Temple's bound with a proved gap for a 10-site piece of the triangular lattice in the Hubbard model

The sites, with one orbital each, lie on a triangular grid:

   1
 2   3   4   5
   6   7       8
         9  10

The 14 nearest-neighbour bonds are 1–2–3–4–5, 6–7, 9–10, 1–3, 2–6, 3–6, 3–7, 4–7, 5–8, 7–9 and 8–10. The Hamiltonian is H = −Σ tᵢⱼhᵢⱼ + U Σ nᵢ↑nᵢ↓, where hᵢⱼ = Σσ (c†ᵢσ cⱼσ + h.c.) hops along a bond. The hopping tᵢⱼ is 0.3 on 8–10, and 1 on the other bonds, with U = 0.75.

With eight electrons and total spin 0, this finite lattice model has 13,860 multiplets, with energies E₀ ≤ E₁ ≤ …. We bound E₀ from both sides, using only products of the Hamiltonian with vectors.

Bounds are rounded outwards: lower ones (including Temple's ρ) down, and upper ones (the mean energies) up. Differences and percentages come from the printed numbers.

Temple's inequality says that a state with mean energy m and variance σ² gives E₀ ≥ m − σ²/(ρ − m), provided that m < ρ ≤ E₁. It follows from ⟨(H − E₀)(H − ρ)⟩ ≥ 0. A Ritz value for E₁ is an upper bound, so it can't serve as ρ. But the repulsion is positive, so no level Eⱼ falls as U grows, and at U = 0 all are known. The one-electron levels are −3.3148, −1.5881, −1.1804, −0.7154, −0.0683, 0.6979, 0.9092, 1.4193, 1.7517 and 2.0889. Listing their occupations from the lowest up, the free singlets begin:

level | occupations | energy
E₀ | 2222 | −13.5974
E₁ | 22211 | −12.9503
E₂ | 22121 | −12.4853
E₃ | 22202 | −12.3032
E₄ | 222101 | −12.1841
E₅ | 21221 | −12.0776
E₆ | 2221001 | −11.9728
E₇ | 22112 | −11.8382
E₈ | 221201 | −11.7191
E₉ | 222011 | −11.5370
E₁₀ | 2212001 | −11.5078
E₁₁ | 22210001 | −11.4627
E₁₂ | 21212 | −11.4305
E₁₃ | 22022 | −11.3732
E₁₄ | 2220101 | −11.3257
E₁₅ | 212201 | −11.3114
E₁₆ | 222100001 | −11.1303
E₁₇ | 2122001 | −11.1001
E₁₈–E₁₉ | 221111 | −11.0720
E₂₀ | 22120001 | −10.9977
E₂₁ | 21122 | −10.9655
E₂₂–E₂₃ | 2211101 | −10.8607

The free E₁ gives ρ = −12.951, but at U = 0.75 the best trial state has m = −12.431391, which is above it. So start from E₂₂ ≥ −10.861 and raise U in steps, with the start and the steps planned from the numerical low spectrum up to the final U. Eⱼ ≥ x means that at most j levels lie below x, so finding i of them in a window under x leaves at most j − i below the window, there and at all larger U. Residuals verify each value to 10⁻⁴ (0.6 s in all, without the planning).

U | known | eigenvalues found below that | conclusion
0.05 | E₂₂ ≥ −10.861 | −10.8750, −10.9161, −10.9864, −10.9884, −11.0110, −11.0463, −11.2232, −11.2453, −11.2857, −11.3428, −11.3777, −11.4191, −11.4555 | E₉ ≥ −11.456
0.15 | E₉ ≥ −11.456 | −11.4606, −11.5811, −11.7112, −11.8384, −11.9103, −12.0531 | E₃ ≥ −12.054
0.25 | E₃ ≥ −12.054 | −12.1071 | E₂ ≥ −12.108
0.5 | E₂ ≥ −12.108 | −12.1727 | E₁ ≥ −12.173

So ρ = −12.173 is valid at U = 0.75, whereas such a chain from E₉ or E₁₆ is estimated to end near −12.25. The trial states are Lanczos vectors grown from the free ground singlet, which has Σ⟨nᵢ↑nᵢ↓⟩ = 0.1153 + 0.1549 + 0.1038 + 0.1719 + 0.2431 + 0.0424 + 0.1982 + 0.1730 + 0.2453 + 0.2253 = 1.6732, and so m ≈ −13.5974 + 0.75×1.6732. The tridiagonal matrix begins with −12.34, −6.57, −4.77, −3.96, −2.14 on its diagonal and 0.66, 2.34, 3.18, 4.73 beside it. Lehmann's bound is Temple's for the vector of the same Krylov space that makes it highest. Widths are shares of the 0.0894 that m gains in all.

Lanczos steps | m ≥ E₀ | σ² | ρ − m | Temple | width | Lehmann | width
0 | −12.342 | 0.435 | 0.169 | −14.92 | 2884% | −14.92 | 2884%
1 | −12.416 | 0.0686 | 0.243 | −12.70 | 318% | −12.67 | 284%
2 | −12.427 | 0.0152 | 0.254 | −12.487 | 67% | −12.475 | 54%
3 | −12.429 | 0.00696 | 0.256 | −12.457 | 31% | −12.447 | 20%
4 | −12.4302 | 0.00320 | 0.2572 | −12.443 | 14% | −12.4373 | 7.9%
6 | −12.43104 | 0.00121 | 0.25804 | −12.4358 | 5.3% | −12.4331 | 2.3%
8 | −12.43128 | 0.000377 | 0.25828 | −12.4328 | 1.7% | −12.43191 | 0.70%
10 | −12.43135 | 0.000118 | 0.25835 | −12.43181 | 0.51% | −12.43154 | 0.21%
12 | −12.431378 | 0.000067 | 0.258378 | −12.43164 | 0.29% | −12.431451 | 0.082%
15 | −12.431391 | 0.0000070 | 0.258391 | −12.431419 | 0.031% | −12.431404 | 0.015%

Taking E₀ ≈ −12.431391, after one step the upper bound is off by 0.015 and Temple's by 0.27. The inequality allows the admixed states to sit at ρ, 0.258 above E₀, while their typical excitation energy σ²/(m − E₀) is 0.0686/0.015 ≈ 4.6. The numerical E₁ ≈ −11.815 in place of ρ would narrow Temple's last bracket by a factor of 2.39. Temple's last bound is −12.431419, and Lehmann's best gives −12.431404 ≤ E₀ ≤ −12.431391. This singlet is nondegenerate, with the next at least 0.258391 higher.